Contact forces on a line: energy bounds for ABCD with masses 4 : 3 : 4 : 1

Particles on a continuous line, at zero total momentum, have H = Σpᵢ²/2mᵢ − Σgᵢⱼ δ(xᵢ − xⱼ), with ħ = 1, masses m_A = 4, m_B = 3, m_C = 4 and m_D = 1, and couplings g_AB = 1, g_AC = 2, g_AD = 4, g_BC = 4, g_BD = 3 and g_CD = 3. Bound the bottom E of the spectrum of ABCD, and test its stability.

Bounds given as decimals are rounded outwards (lower ones down, upper ones up), and decimal values of ε down. Percentages come from the printed numbers.

Pairs. If the kinetic energy is shared out as Σaᵢⱼpᵢⱼ², with pᵢⱼ conjugate to xᵢ − xⱼ, each attractive pair contributes at least −g²/4a. With μ the reduced mass, the naive a = 1/(6μ) drops the pairs' overall motion, and Hall and Post's a = (mᵢ + mⱼ)/(2μΣm) does not. Their optimized version also mixes spectators' momenta into each pᵢⱼ (particles are numbered alphabetically). Percentages are gaps to the best upper bound, relative to its size.
The attractive pairs AB, AC, AD, BC, BD and CD get a = (7/72, 1/12, 5/24, 7/72, 2/9, 5/24) and E ≥ −18/7 − 12 − 96/5 − 288/7 − 81/8 − 54/5 = −5367/56 (95%), or a = (49/288, 1/6, 25/96, 49/288, 2/9, 25/96) and E ≥ −72/49 − 6 − 384/25 − 1152/49 − 81/8 − 216/25 ≥ −65.11 (32%). With p₁₂ = (p₁ − p₂)/2 − (1/11)p₃ + (1/44)p₄, p₁₃ = (p₁ − p₃)/2 − (7/38)p₂ − (1/38)p₄, p₁₄ = (p₁ − p₄)/2 + (5/31)p₂ + (11/62)p₃, p₂₃ = (p₂ − p₃)/2 − (1/10)p₁ − (1/15)p₄, p₂₄ = (p₂ − p₄)/2 + (9/64)p₁ + (15/64)p₃ and p₃₄ = (p₃ − p₄)/2 + (1/5)p₁ + (17/60)p₂, the shares can be a = (0.072483, 0.12630, 0.34131, 0.23639, 0.26356, 0.25256), rounded down, and E ≥ −57.46 (17%).

Orderings. Cut space into the orderings of the particles, and split each contact's g into shares y and y′ for the two orderings that meet there. In one ordering, give the particles numbers u that step up by y from left to right. Completing the squares |∂ᵢΨ + 2mᵢuᵢΨ|², with Σmu shifted to 0, absorbs those shares and leaves the energy ε = −2[Σmu² − (Σmu)²/Σm], so E ≥ min ε. One choice is y = g/2. Another is Barta's, 2mᵢuᵢ = −∂ᵢ ln ψ for ψ = exp(−Σκᵢⱼ|xᵢ − xⱼ|) with κ = μg, and then ε is ψ's local energy. Mirror images are counted together.
Here κ = 12/7 (AB), 4 (AC), 16/5 (AD), 48/7 (BC), 9/4 (BD) and 12/5 (CD).
ordering | ε for y = g/2 | 2mu from ψ | its ε
ABCD | −1043/24 | −312/35, −207/28, 296/35, 157/20 | −58.80
ABDC | −1355/24 | −312/35, −207/28, 61/20, 464/35 | −45.67
ACBD | −1235/24 | −312/35, −184/35, 177/28, 157/20 | −50.86
ACDB | −1427/24 | −312/35, −184/35, 67/20, 303/28 | −38.52
ADBC | −1001/8 | −312/35, −29/20, −81/28, 464/35 | −34.35
ADCB | −2675/24 | −312/35, −29/20, −16/35, 303/28 | −30.53
BACD | −107/6 | −303/28, −192/35, 296/35, 157/20 | −63.04
BADC | −1739/24 | −303/28, −192/35, 61/20, 464/35 | −49.90
BCAD | −299/6 | −303/28, 16/35, 88/35, 157/20 | −51.15
BDAC | −1859/24 | −303/28, −67/20, 32/35, 464/35 | −47.21
CABD | −419/24 | −464/35, −32/35, 177/28, 157/20 | −59.55
CBAD | −1067/24 | −464/35, 81/28, 88/35, 157/20 | −54.97
Halving is limited by ADBC, where u = (0, 2, 7/2, 11/2) and E ≥ −2[647/4 − (69/2)²/12] = −1001/8 (154%). Barta's choice is limited by BACD, and gives E ≥ −63.04 (28%).

Best shares. Maximizing min ε, with y + y′ ≥ g at each contact, is a convex problem, whose solution is rounded here. The last column compares its multipliers with the orderings' probabilities in the best one-term trial state, each rounded so that they add up to 1.
ordering | y | ε | probability
ABCD | −0.002, 2.146, 2.409 | −49.54 | 0.108 / 0.095
ABDC | 0.065, 2.387, 0.591 | −49.53 | 0.052 / 0.053
ACBD | 0.569, 1.854, 2.374 | −49.56 | 0.114 / 0.108
ACDB | 0.714, 2.139, 0.626 | −49.53 | 0.064 / 0.072
ADBC | 0.849, 0.613, 2.003 | −49.55 | 0.061 / 0.077
ADCB | 0.896, 0.861, 1.997 | −49.51 | 0.071 / 0.092
BACD | 1.002, 1.522, 2.575 | −49.54 | 0.099 / 0.086
BADC | 0.935, 2.075, 0.425 | −49.54 | 0.050 / 0.048
BCAD | 1.918, 0.478, 3.104 | −49.56 | 0.127 / 0.125
BDAC | 0.351, 1.925, 1.286 | −49.56 | 0.054 / 0.055
CABD | 1.431, 1.026, 2.649 | −49.54 | 0.090 / 0.083
CBAD | 2.082, −0.026, 3.151 | −49.53 | 0.110 / 0.106
So E ≥ −49.56, and with six decimals in y, E ≥ −49.54 (0.73%, 0.09 s).

Upper bounds. The state exp(−Σ c × gap between neighbours) is continuous if each rate c depends only on the two groups that the gap separates, and an ordering then has weight Π1/c, as does its mirror image.
Barta's ψ has c = 312/35 (A|BCD), 303/28 (B|ACD), 464/35 (C|ABD), 157/20 (D|ABC), 2283/140 (AB|CD), 496/35 (AC|BD) and 1451/140 (AD|BC), and the weighted mean of its unrounded ε gives E ≤ −48.50. Rates (10, 11, 13, 7.3, 16, 14, 11) give −48.94, and a sum of six such terms gives −49.18 (9.1 s).

Result. The same method bounds the fragments, whose energies are the break-up thresholds. For the whole cluster, −49.54 ≤ E ≤ −49.18. The thresholds obey E(BCD) ≥ −25.80, E(ABC) ≥ −21.94, E(BC) + E(AD) ≥ −20.12 and E(ACD) ≥ −19.14, and the rest are no lower than the last, so ABCD is stable by at least 23.